Is there a bond in the 4dδ state of NeH¹⁰⁺?

An electron in ℝ³ has H = −½Δ − 10/r_A − 1/r_B in atomic units, with A and B fixed R apart. In ξ = (r_A+r_B)/R and η = (r_B−r_A)/R, the level that becomes 4d in the united atom, 4dδ, has axial angular momentum m = 2, one node in ξ and no node in η. With its energy E(R), does W = E + 10/R have a well, or dip under its limit at infinite R?

Bounds are rounded outwards (lower ones down, upper ones up), with distances after "good to" rounded up. The percentage and the limit on t come from the printed numbers, and are rounded down.

At large R, 4dδ becomes A's n = 4 parabolic state with n₁ = 1, n₂ = 0, at −25/8. There W ≈ −25/8 + 9/R + 3/(5R²) + 18/(25R³) (uncertified), which repels at long range through the charges 1 and 9 of the fragments.

With E = −2p²/R², 2r_Ar_B(H−E) is the sum of X = −∂(ξ²−1)∂ + 4/(ξ²−1) + p²(ξ²−1) − 11Rξ on ξ > 1 and Y = −∂(1−η²)∂ + 4/(1−η²) + p²(1−η²) − 9Rη on |η| < 1. X's second eigenvalue α and Y's lowest β grow with p and cancel at the level, so 4dδ lies above a trial energy exactly when α + β > 0 there. On Laguerre and Legendre series, X and Y are diagonal plus a sum of squares. Dropping the squares beyond a cut gives exact floors under α and β, and zeroing the coefficients beyond it gives ceilings. At R = 27.2, cuts at N Laguerre and L Legendre terms give:
N | L | W ≥ | W ≤ | above −25/8?
3 | 12 | −4.163 | −2.589 | undecided
3 | 14 | −3.431 | −2.714 | undecided
3 | 16 | −2.965 | −2.769 | yes
3 | 18 | −2.824 | −2.787 | yes
3 | 20 | −2.798 | −2.792 | yes
3 | 23 | −2.794 | −2.793 | yes

By the virial theorem the product RE falls as R grows, with slope −⟨−½Δ⟩. So a floor under E at R keeps W ≥ −25/8 inwards as far as (RE + 10)/(−25/8). From R = 30:
E(30) ≥ −3.16, so RW ≥ 30×(−3.16) + 10 = −84.8, good to 27.2.
E(27.2) ≥ −3.17, so RW ≥ 27.2×(−3.17) + 10 = −76.224, good to 24.4.
E(24.4) ≥ −3.17, so RW ≥ 24.4×(−3.17) + 10 = −67.348, good to 21.6.
E(21.6) ≥ −3.17, so RW ≥ 21.6×(−3.17) + 10 = −58.472, good to 18.8.
E(18.8) ≥ −3.18, so RW ≥ 18.8×(−3.18) + 10 = −49.784, good to 16.
E(16) ≥ −3.19, so RW ≥ 16×(−3.19) + 10 = −41.04, good to 13.2.
E(13.2) ≥ −3.2, so RW ≥ 13.2×(−3.2) + 10 = −32.24, good to 10.4.
E(10.4) ≥ −3.22, so RW ≥ 10.4×(−3.22) + 10 = −23.488, good to 7.6.
E(7.6) ≥ −3.25, so RW ≥ 7.6×(−3.25) + 10 = −14.7, good to 4.8.
E(4.8) ≥ −3.31, so RW ≥ 4.8×(−3.31) + 10 = −5.888, good to 1.9.
E(1.9) ≥ −3.48, so RW ≥ 1.9×(−3.48) + 10 = 3.388, which isn't negative.
These 11 steps (70 ms) prove W ≥ −25/8 for all R ≤ 30. They exclude neither a well above −25/8 nor one beyond 30. The 9/R alone would allow steps of 9/(25/8) ≈ 2.88; the first is 2.8, and the shortest but the last 2.8.

At R = 27.2, E ≤ −3.1609 lies at least 0.0359 under −25/8, which is at least 9.76% of the repulsion 10/27.2. Multiplying both charges by t and dividing R by t multiplies E by t² and the repulsion by t³, so 4dδ would dip under its limit for t < 0.0976.